A one-dimensional complex A₃BC with contact forces

The real line holds three bosons A of mass 1 and charge −1, one particle B of mass 9 and charge 1 and one particle C of mass 3 and charge 1. H = Σpᵢ²/2mᵢ + Σgᵢⱼδ(xᵢ − xⱼ) over ten pairs (ħ = 1), with the charges' products g(AA) = 1, g(AB) = −1, g(AC) = −1 and g(BC) = 1. Is A₃BC stable, and where is the bottom E of its spectrum?

Decimal bounds are rounded outwards (lower ones down, upper ones up). Percentages come from the printed bounds.

A pair of reduced mass μ has the cusp exp(−κ|x|), with κ = −μg: κ(AA) = −1 × 1/2 = −1/2, κ(AB) = 1 × 9/10 = 9/10, κ(AC) = 1 × 3/4 = 3/4 and κ(BC) = −1 × 9/4 = −9/4. So AB is bound at −½ × 9/10 × 1 = −9/20 and AC is bound at −½ × 3/4 × 1 = −3/8.

Hall–Post: the internal kinetic energy is the sum of the pairs' relative ones with weights (mᵢ + mⱼ)/15, and each weight divides that pair's energy. Dropping the AA and BC repulsion leaves E ≥ −3 × (9/20)/(2/3) − 3 × (3/8)/(4/15) = −999/160 ≥ −6.2438.

Barta: E is at least the least Hψ/ψ of any positive ψ. The product ψ of the ten cusps cancels every δ, and decays in each gap at the rate a = Σκ of the pairs spanning it. With vᵢ = −∂ᵢ ln ψ/mᵢ, the ten orderings up to reflection have
ordering | a | v | Hψ/ψ = −Σ½mv²
AAABC | 13/20, 23/10, 99/20, 0 | −13/20, −33/20, −53/20, 11/20, 0 | −1289/200
AAACB | 13/20, 23/10, 99/20, 9/20 | −13/20, −33/20, −53/20, 3/2, 1/20 | −847/100
AABAC | 13/20, 23/10, −17/20, 0 | −13/20, −33/20, 7/20, −17/20, 0 | −497/200
AABCA | 13/20, 23/10, −17/20, 13/20 | −13/20, −33/20, 7/20, −1/2, 13/20 | −271/100
AACAB | 13/20, 23/10, −7/10, 9/20 | −13/20, −33/20, 1, −23/20, 1/20 | −749/200
AACBA | 13/20, 23/10, −7/10, 13/20 | −13/20, −33/20, 1, −3/20, 13/20 | −677/200
ABAAC | 13/20, −7/10, −17/20, 0 | −13/20, 3/20, 3/20, −17/20, 0 | −137/200
ABACA | 13/20, −7/10, −17/20, 13/20 | −13/20, 3/20, 3/20, −1/2, 13/20 | −91/100
ACAAB | 13/20, −17/20, −7/10, 9/20 | −13/20, 1/2, −3/20, −23/20, 1/20 | −127/100
BAAAC | 9/20, −7/10, −17/20, 0 | −1/20, 23/20, 3/20, −17/20, 0 | −209/200
The least value, in AAACB, proves E ≥ −847/100 = −8.4700. The rate between AC and A₂B is −17/20, so ψ is not normalizable and is no trial state.

The v need not be a gradient. Squaring ∂ᵢ + mᵢvᵢ proves E ≥ −max Σ½mv² whenever the separation speeds of two neighbours, before and after their exchange, add up to at least −2g: −2 for AA, 2 for AB, 2 for AC and −2 for BC. The optimum rounds to this, with v reversed and negated in mirror images.
ordering | v | Σ½mv²
AAABC | −0.01, −0.65, −1.65, 0.25, 0 | 1.8538
AAACB | 0, −0.48, −1.48, 0.65, 0 | 1.84415
AABAC | −0.36, −1.36, −0.06, 0.04, 0.75 | 1.85035
AABCA | −0.39, −1.39, 0.2, −0.32, 0.97 | 1.84615
AACAB | −0.4, −1.4, −0.32, −0.45, 0.35 | 1.8661
AACBA | −0.26, −1.26, 0.5, −0.12, 1.08 | 1.8506
ABAAC | −0.89, −0.18, 0.52, −0.48, 0.84 | 1.85065
ABACA | −1.16, −0.18, 0.23, 0.47, 1.15 | 1.83765
ACAAB | −1.01, −0.59, 0.33, −0.67, 0.35 | 1.86235
BAAAC | −0.23, 1.06, 0.06, −0.94, 0.64 | 1.85785
In AACBA, for instance, AA has 2 × (−1) = −2, AC has 1.76 + 0.24 = 2 with ACABA, CB has −0.62 − 0.52 = −1.14 with AABCA and BA has 1.2 + 0.8 = 2 with AACAB. Hence E ≥ −1.8661.

For an upper bound, let the rate in a gap depend freely on the two groups that it separates: a = 0.79 for A–A₂BC, 1.9 for B–A₃C, 1.5 for C–A₃B, 2.1 for A₂–ABC, 1.1 for AB–A₂C, 0.92 for AC–A₂B and 4.1 for BC–A₃.
ordering | probability, rounded to sum to 1 | v | Σ½mv² | contacts Σga
AAABC | 0.0168 | −0.79, −1.31, −2, 13/45, 0.5 | 3.921 | 0.79 + 2.1 − 4.1 + 1.5 = 0.29
AAACB | 0.0132 | −0.79, −1.31, −2, 11/15, 19/90 | 4.177 | 0.79 + 2.1 − 4.1 + 1.9 = 0.69
AABAC | 0.0747 | −0.79, −1.31, 59/450, −0.58, 0.5 | 1.791 | 0.79 − 2.1 − 0.92 − 1.5 = −3.73
AABCA | 0.1419 | −0.79, −1.31, 59/450, 13/300, 0.79 | 1.562 | 0.79 − 2.1 + 0.92 − 0.79 = −1.18
AACAB | 0.0493 | −0.79, −1.31, 1/3, −0.8, 19/90 | 1.857 | 0.79 − 2.1 − 1.1 − 1.9 = −4.31
AACBA | 0.1187 | −0.79, −1.31, 1/3, 31/900, 0.79 | 1.654 | 0.79 − 2.1 + 1.1 − 0.79 = −1
ABAAC | 0.1426 | −0.79, −31/900, 0.18, −0.58, 0.5 | 0.8768 | −0.79 − 1.1 + 0.92 − 1.5 = −2.47
ABACA | 0.2709 | −0.79, −31/900, 0.18, 13/300, 0.79 | 0.6485 | −0.79 − 1.1 − 0.92 − 0.79 = −3.6
ACAAB | 0.1126 | −0.79, −13/300, −0.18, −0.8, 19/90 | 0.8516 | −0.79 − 0.92 + 1.1 − 1.9 = −2.51
BAAAC | 0.0593 | −19/90, 0.8, 0.18, −0.58, 0.5 | 1.080 | −1.9 + 1.1 + 0.92 − 1.5 = −1.38
The unrounded entries give E ≤ −1.2302, and sums of 3, 8 and 24 such functions, with identical particles told apart and then symmetrized, give −1.2670, −1.3150 and −1.3469 (3.7 s).

Against E ≤ −1.3469, relative gaps are 364% for Hall–Post, 529% for Barta and 37% for the unrounded v, whose bound is −1.8496 (30 ms). Dropping the AA repulsion lowers that to −3.061. Dropping the BC repulsion lowers that to −2.089.

The same bound on the fragments gives thresholds of at least −1.5397 for A + A₂BC, at least −1.0270 for AB + A₂C, at least −1.0214 for AC + A₂B, at least −0.9772 for A₂ + ABC, at least −0.7528 for C + A₃B, at least −0.6927 for B + A₃C and 0 for BC + A₃. The upper bound is not below the value for A + A₂BC, so stability is left open.